The ground-state spin of Cr₁₀ as a pair of 5-rings joined by one bond

All 10 sites are Cr³⁺ (s = 3/2). H = Σ J Sᵢ·Sⱼ over 11 bonds (model values, cm⁻¹):
J = 16 on 1–2, 1–5, 1–6, 3–4, 6–7, 6–10, 8–9
J = 6 on 2–3, 4–5, 7–8, 9–10
Without diagonalizing, which total spin from 0 to 15 has the least energy E(S)? M is the total Sᶻ.

Bounds are rounded outwards (lower ones down, upper ones up). Differences and the percentage come from the printed bounds.

Lieb–Mattis fails on the loop 1–2–3–4–5–1, with its 5 antiferromagnetic bonds. A best collinear state turns 2, 3, 5, 6, 8 down and frustrates 2–3, 9–10, for an energy −306 + 2×27 = −252 and |M| = 0.

S(A) sums the spins on the sites A, and a ⊗ b → c gives the sizes of two spins and of their sum. In a coupled state Sᵢ acts as gᵢS(A) (projection theorem), with g = 1 at first. Joining A to B adds the energy K times the product S(A)·S(B), where K = Σ J gᵢgⱼ over the bonds between them:
  Align S(1,7,10) to 9/2: g = 1/3.
  Align S(2,5,6) to 9/2: g = 1/3.
  S₃ with S₄, 3/2 ⊗ 3/2 → 0: product (0 − 3.75 − 3.75)/2 = −3.75, K = 16, energy −60.
  S₈ with S₉, 3/2 ⊗ 3/2 → 0: product (0 − 3.75 − 3.75)/2 = −3.75, K = 16, energy −60.
  S(1,7,10) with S(2,5,6), 9/2 ⊗ 9/2 → 0: product (0 − 24.75 − 24.75)/2 = −24.75, K = 5×16×(1/3)×(1/3) = 80/9, energy −220.
So min E ≤ −2×60 − 220 = −340, with S = 0. A matrix-product state certifies E(0) ≤ −348.18. Any sector with a lower bound above that is out.

Split H − 44M into solvable pieces, whose minima add up to a lower bound. M′ is a piece's own M:
  S₁·S₂ − 2M′ is least at 3/2 ⊗ 3/2 → 1: −2.75 − 2×1 = −4.75; likewise S₁·S₅, S₆·S₇ and S₆·S₁₀
  10 S₁·S₆ − 10M′ is least at 3/2 ⊗ 3/2 → 0: 10×(−3.75) − 10×0 = −37.5
  6 S₂·S₃ − 12M′ is least at 3/2 ⊗ 3/2 → 1: 6×(−2.75) − 12×1 = −28.5; likewise S₄·S₅, S₇·S₈ and S₉·S₁₀
  16 S₃·S₄ − 32M′ is least at 3/2 ⊗ 3/2 → 1: 16×(−2.75) − 32×1 = −76; likewise S₈·S₉
  12 S₁·S(2,5) − 30M′ is least at 3/2 ⊗ 3 → 3/2: 12×(−6) − 30×(3/2) = −117; likewise S₆·S(7,10)
  3 S₁·S(2,5,6) is least at 3/2 ⊗ 9/2 → 3: 3×(−8.25) = −24.75; likewise S₆·S(1,7,10)
Bonds in several pieces get their full J: 12 + 3 + 1 = 16 on 1–2; 10 + 2×3 = 16 on 1–6 (and bonds equivalent by symmetry). The pieces' fields total 30 + 10 + 2×2 = 44 on 1, 6; 30 + 12 + 2 = 44 on 2, 5, 7, 10; 32 + 12 = 44 on 3, 4, 8, 9. The sum is −4×4.75 − 37.5 − 4×28.5 − 2×76 − 2×117 − 2×24.75 = −606, so at M = S, E(S) ≥ −606 + 44S. That reaches −348.18 at S ≈ 5.86, and excludes S ≥ 6.

A moment bound minimizes ⟨H⟩ requiring only ⟨O†O⟩ ≥ 0 for spin polynomials O of a given degree (at degree 3, scalars and vectors on connected sites), and that S² acts as S(S+1) in the moments used. Optimality adds two facts about a sector's lowest state: ⟨[H, Sᵢ·Sⱼ×Sₖ]⟩ = 0, and ⟨[O, [H, O]]⟩ ≥ 0 for O = Σ c Sᵢ·Sⱼ. Certified bounds on E(S) (costs are for S = 0), with a dash where one wasn't run:
S | multiplets | degree 1 (12 moments, <0.1 s) ≥ | degree 2 (197, 0.1 s) ≥ | + optimality (197, 0.2 s) ≥ | + degree 3 (479, 0.4 s) ≥ | trial ≤
0 | 4269 | −443.34 | −353.42 | −353.09 | −352.05 | −348.18
1 | 11,925 | −439.95 | −351.08 | −350.80 | −349.44 | −346.06
2 | 17,225 | −433.08 | −346.10 | – | – | –
3 | 19,425 | −422.51 | −337.94 | – | – | –
4 | 18,657 | −407.97 | −323.49 | – | – | –
5 | 15,753 | −389.14 | −301.42 | – | – | –
The spins not listed are already excluded.

Degree 1 removes none; degree 2 removes S = 2 to 5; optimality removes none; degree 3 removes none. E(0) is enclosed to 3.87 cm⁻¹ (1.1% of 348.18). The bounds don't decide between S = 0 and 1. The trial energy for S = 1 is 2.12 cm⁻¹ above that for 0, and E(1) is enclosed to 3.38.

Uncertified, symmetrized ⟨Sᵢ·Sⱼ⟩ at S = 0 in the last relaxation (trial state in brackets), for one bond of each symmetry class: −2.78 (−2.85) on 1–2, −2.34 (−2.35) on 1–6, −1.12 (−0.42) on 2–3, −3.44 (−3.69) on 3–4.